3-state Potts model on the triangular lattice, with J₁, J₂, J₃ and J₄

The infinite triangular lattice consists of the integer points (x, y), with metric R² = x² + xy + y². Each site has one of 3 colours s, and H = Σ J δ(sᵢ, sⱼ), counting each pair once, with couplings labelled by symmetry class.

class | R² | example | pairs per site
1 | 1 | (0,0) to (1,0) | 3
2 | 3 | (0,0) to (1,1) | 3
3 | 4 | (0,0) to (2,0) | 3
4 | 7 | (0,0) to (2,1) | 6

Bound the ground-state energy per site, E₀, for (J₁, J₂, J₃, J₄) = (−10, 3, 2, 1), (8, 5, 1, −3) and (−5, 1, 2, 1).

With spatial averages P = ⟨δ(sᵢ, sⱼ)⟩, the energy per site is E = 3J₁P₁ + 3J₂P₂ + 3J₃P₃ + 6J₄P₄. An inequality that holds in every state of a small cluster can be averaged over all the cluster's symmetry images. That makes it a linear constraint on these moments in any configuration, periodic or not. Below, a, b, c, … are the values on a cluster's sites, in order, and brackets give the classes of their pairs. Each step adds a constraint that the last optimum violates, and minimizes E again. The steps were picked from a wider search, with the final certificate known.

For (−10, 3, 2, 1), E = −30P₁ + 9P₂ + 6P₃ + 6P₄. Term by term, E ≥ −30 at the moments (P₁, P₂, P₃, P₄) = (1, 0, 0, 0).
On the triangle a (0,0), b (1,0), c (1,1) [ab, bc in class 1; ac in 2], weights 1, −1, 1 give ⟨Σ N²⟩ = 3 − 4P₁ + 2P₂ ≥ 1, or L₁ = 1 − 2P₁ + P₂ ≥ 0. Here N is the total weight of the sites of one colour, and 3 integers with a given sum have the least Σ N² when as equal as possible. It was −1 at the last optimum; now linear programming gives E ≥ −21 at (1, 1, 0, 0).
On the straight row a (0,0), b (1,0), c (2,0) [ab, bc in 1; ac in 3], weights 1, −1, 1 give ⟨Σ N²⟩ = 3 − 4P₁ + 2P₃ ≥ 1, or L₂ = 1 − 2P₁ + P₃ ≥ 0. It was −1; now E ≥ −15 at (1, 1, 1, 0).
On a (1,−1), b (−2,0), c (0,0), d (0,1) [ac, cd in 1; ad in 2; bc in 3; ab, bd in 4], weights 1, 1, −1, 1 give ⟨Σ N²⟩ = 4 − 4P₁ + 2P₂ − 2P₃ + 4P₄ ≥ 1+1, or L₃ = 1 − 2P₁ + P₂ − P₃ + 2P₄ ≥ 0. It was −1, but (1/2, 0, 0, 0) still reaches −15.
On the centred triangle a (1,−1), b (−1,0), c (0,0), d (0,1) [ac, bc, cd in 1; ab, ad, bd in 2], weights 1, 1, −1, 1 give ⟨Σ N²⟩ = 4 − 6P₁ + 6P₂ ≥ 1+1, or L₄ = 1 − 3P₁ + 3P₂ ≥ 0. It was −1/2; now E ≥ −14 at (2/3, 1/3, 1/3, 1/6).
The certificate is E + 14 = 9L₂ + 3L₃ + 2L₄, in which no term is negative. From above, a search of periodic cells suggests colour 1 where y ≡ 0, 1 mod 6; colour 2 for 4, 5; otherwise colour 3 (6-site cell). Per cell 12 of 18, 6 of 18, 6 of 18 and 6 of 36 pairs are alike, which matches the optimum, so E₀ = −14.
Relative to the ordering energy (a uniformly random configuration’s energy minus this one’s), −3 + 14 = 11, the gap went 145%, 64%, 9.1%, 9.1%, 0, and dropping one constraint reopens it to 64% (L₂), 9.1% (L₃) or 9.1% (L₄). For general couplings the multipliers are −3J₁ − 3J₂ − 6J₃ − 9J₄ on L₁, 3J₃ + 3J₄ on L₂, 3J₄ on L₃ and J₁ + 2J₂ + 2J₃ + 2J₄ on L₄. Varying J₄ alone, the proof holds for 0 ≤ J₄ ≤ 1. Below 0 the structure is beaten by colour 1 everywhere, with moments (1, 1, 1, 1).

For (8, 5, 1, −3), E = 24P₁ + 15P₂ + 3P₃ − 18P₄. With L₁ to L₄, E ≥ −18 at (0, 0, 0, 1).
On (1,0), (3,1), (0,2) [ac in 2; ab, bc in 4], weights 1, −1, 1 give ⟨Σ N²⟩ = 3 + 2P₂ − 4P₄ ≥ 1, or L₅ = 1 + P₂ − 2P₄ ≥ 0. It was −1; now E ≥ −9 at (0, 0, 0, 1/2).
On the rhombus a (0,0), b (1,0), c (0,1), d (1,1) [ab, ac, bc, bd, cd in 1; ad in 2], unit weights give ⟨Σ N²⟩ = 4 + 10P₁ + 2P₂ ≥ 4+1+1, or L₆ = −1 + 5P₁ + P₂ ≥ 0. It was −1; now E ≥ −21/5 at (1/5, 0, 0, 1/2).
On a (0,0), b (1,0), c (2,0), d (0,2) [ab, bc in 1; bd in 2; ac, ad, cd in 3], unit weights give ⟨Σ N²⟩ = 4 + 4P₁ + 2P₂ + 6P₃ ≥ 4+1+1, or L₇ = −1 + 2P₁ + P₂ + 3P₃ ≥ 0. It was −3/5; now E ≥ −18/5 at (1/5, 0, 1/5, 1/2).
On the sites of L₄, unit weights give ⟨Σ N²⟩ = 4 + 6P₁ + 6P₂ ≥ 4+1+1, or L₈ = −1 + 3P₁ + 3P₂ ≥ 0. It was −2/5; now E ≥ −7/2 at (1/6, 1/6, 1/6, 7/12).
On the centred hexagon a (1,0), b (2,0), c (0,1), d (1,1), e (2,1), f (0,2), g (1,2) [ab, ac, ad, bd, be, cd, cf, de, df, dg, eg, fg in 1; ae, af, bc, bg, cg, ef in 2; ag, bf, ce in 3], unit weights give ⟨Σ N²⟩ = 7 + 24P₁ + 12P₂ + 6P₃ ≥ 9+4+4, or L₉ = −5 + 12P₁ + 6P₂ + 3P₃ ≥ 0. It was −3/2; now E ≥ −16/5 at (1/15, 2/3, 1/15, 5/6).
On (0,0), (2,1), (1,2) [bc in 1; ab, ac in 4], weights −1, 1, 1 give ⟨Σ N²⟩ = 3 + 2P₁ − 4P₄ ≥ 1, or L₁₀ = 1 + P₁ − 2P₄ ≥ 0. It was −3/5; now E ≥ −2 at (1/6, 1/6, 2/3, 7/12).
On a (1,0), b (3,0), c (0,1), d (0,2), e (2,2) [ac, cd in 1; ad, be in 2; ab, de in 3; ae, bc, bd, ce in 4], weights 1, −1, 1, 1, −1 give ⟨Σ N²⟩ = 5 + 4P₁ + 4P₂ − 4P₃ − 8P₄ ≥ 1, or L₁₁ = 1 + P₁ + P₂ − P₃ − 2P₄ ≥ 0. It was −1/2; now E ≥ −8/7 at (5/21, 5/21, 5/21, 13/21).
The certificate is E + 8/7 = (27/7)L₅ + (11/7)L₉ + (24/7)L₁₀ + (12/7)L₁₁. Take colour 1 where 2x − y ≡ 0, 1 mod 7; colour 2 for 2, 6; otherwise colour 3 (7-site √7×√7 cell). Per cell 5 of 21, 5 of 21, 5 of 21 and 26 of 42 pairs are alike, which matches the optimum, so E₀ = −8/7.
Relative to the ordering energy, 8 + 8/7 = 64/7, the gap went 184%, 86%, 33%, 27%, 26%, 23%, 9.4%, 0, and dropping one constraint reopens it to 13% (L₅), 26% (L₉), 23% (L₁₀) or 9.4% (L₁₁). The simpler choice of colour 1 where x − y ≡ 0 mod 5; colour 2 for 3, 4; otherwise colour 3 (5-site cell) has moments (4/15, 1/3, 2/15, 3/5), so the certificate's nonzero terms are L₅ = 2/15, L₉ = 3/5, L₁₀ = 1/15 and L₁₁ = 4/15, and it lies (27/7)·(2/15) + (11/7)·(3/5) + (24/7)·(1/15) + (12/7)·(4/15) = 15/7 above the lower bound.

For (−5, 1, 2, 1), E = −15P₁ + 3P₂ + 6P₃ + 6P₄. With L₁ to L₁₁, E ≥ −7 at (5/9, 2/9, 1/9, 0).
On a (1,−1), b (0,0), c (1,0), d (2,0), e (−1,1), f (0,1), g (1,1), k (0,2), with [ab] for δ(a, b), add these lines, whose means follow the arrows:
  −([ab] + [ac] + [bc] + [be] + [bf] + [cd] + [cg] + [dg] + [ef] + [fg] + [fk] + [gk]) − 2[cf] → −14P₁
  [af] + [ce] + [ck] + [df] → 4P₂
  [ae] + [ag] + [bd] + [bk] + [dk] + [eg] → 6P₃
Over 3⁸ states the least sum is −6, so L₁₂ = 3 − 7P₁ + 2P₂ + 3P₃ ≥ 0. It was −1/9; now E ≥ −48/7 at (4/7, 2/7, 1/7, 0).
On (0,−3), (−3,0), (1,1) [ab in a further class 5, with R² = 9; ac, bc in a further class 10, with R² = 21], weights 1, 1, −1 give ⟨Σ N²⟩ = 3 + 2P₅ − 4P₁₀ ≥ 1, or 1 + P₅ − 2P₁₀ ≥ 0. On a (1,−1), b (0,0), c (3,0), d (0,1) [ab, bd in 1; ad in 2; ac, cd in 4; bc in 5], weights 1, −1, 1, 1 give ⟨Σ N²⟩ = 4 − 4P₁ + 2P₂ + 4P₄ − 2P₅ ≥ 1+1, or 1 − 2P₁ + P₂ + 2P₄ − P₅ ≥ 0. On the rhombus a (1,−1), b (3,0), c (−2,1), d (0,2) [ab, ac, ad, bd, cd in 4; bc in 10], unit weights give ⟨Σ N²⟩ = 4 + 10P₄ + 2P₁₀ ≥ 4+1+1, or −1 + 5P₄ + P₁₀ ≥ 0. Adding these three with weights 1, 1 and 2 cancels P₅ and P₁₀ and leaves L₁₃ = −2P₁ + P₂ + 12P₄ ≥ 0. It was −6/7; now E ≥ −84/13 at (8/13, 4/13, 3/13, 1/13).
On a (0,−1), b (1,−1), c (2,−1), d (−1,0), e (0,0), f (1,0), g (2,0), k (−1,1), l (0,1), m (1,1), o (−1,2), p (0,2), add:
  −2([ae] + [be] + [bf] + [cf] + [de] + [ek] + [fg] + [fm] + [kl] + [lm] + [lo] + [lp]) − 3([ef] + [el] + [fl]) → −33P₁
  [ak] + [bd] + [bg] + [bl] + [cm] + [em] + [fk] + [kp] + [mo] → 9P₂
  [ac] + [bk] + [bm] + [do] + [gp] + [km] → 6P₃
  [ag] + [am] + [ao] + [bo] + [bp] + [cd] + [ck] + [cp] + [dm] + [dp] + [gk] + [go] → 12P₄
Over 3¹² states the least sum is −15, so L₁₄ = 5 − 11P₁ + 3P₂ + 2P₃ + 4P₄ ≥ 0. It was −1/13; now E ≥ −129/20 at (3/5, 3/10, 1/5, 3/40).
The certificate is E + 129/20 = (51/20)L₂ + (21/20)L₁₂ + (9/20)L₁₃ + (3/20)L₁₄. Take colour 1 where 4x − y ≡ 0, 1, 2, 5, 6, 17, 18 mod 21; colour 2 for 3, 4, 7, 8, 9, 12, 13; otherwise colour 3 (21-site √21×√21 cell). Per cell 36 of 63, 18 of 63, 9 of 63 and 9 of 126 pairs are alike, and the moments are (4/7, 2/7, 1/7, 1/14), so −129/20 ≤ E₀ ≤ −45/7. The gap, (3/20)·(1/7) = 3/140, comes from L₁₄ = 1/7. The search did not close it.
Relative to the ordering energy, 45/7, the gap went 8.9%, 6.7%, 0.51%, 0.33%, and dropping one constraint widens it to 17% (L₂), 2.4% (L₁₂), 6.1% (L₁₃) or 0.51% (L₁₄). The simpler choice of colour 1 where y ≡ 0, 1 mod 6; colour 2 for 4, 5; otherwise colour 3 (6-site cell) has moments (2/3, 1/3, 1/3, 1/6), so the certificate's nonzero term is L₁₃ = 1, and it lies (9/20)·1 = 9/20 above the lower bound.

The searches whose results were kept took 1 s.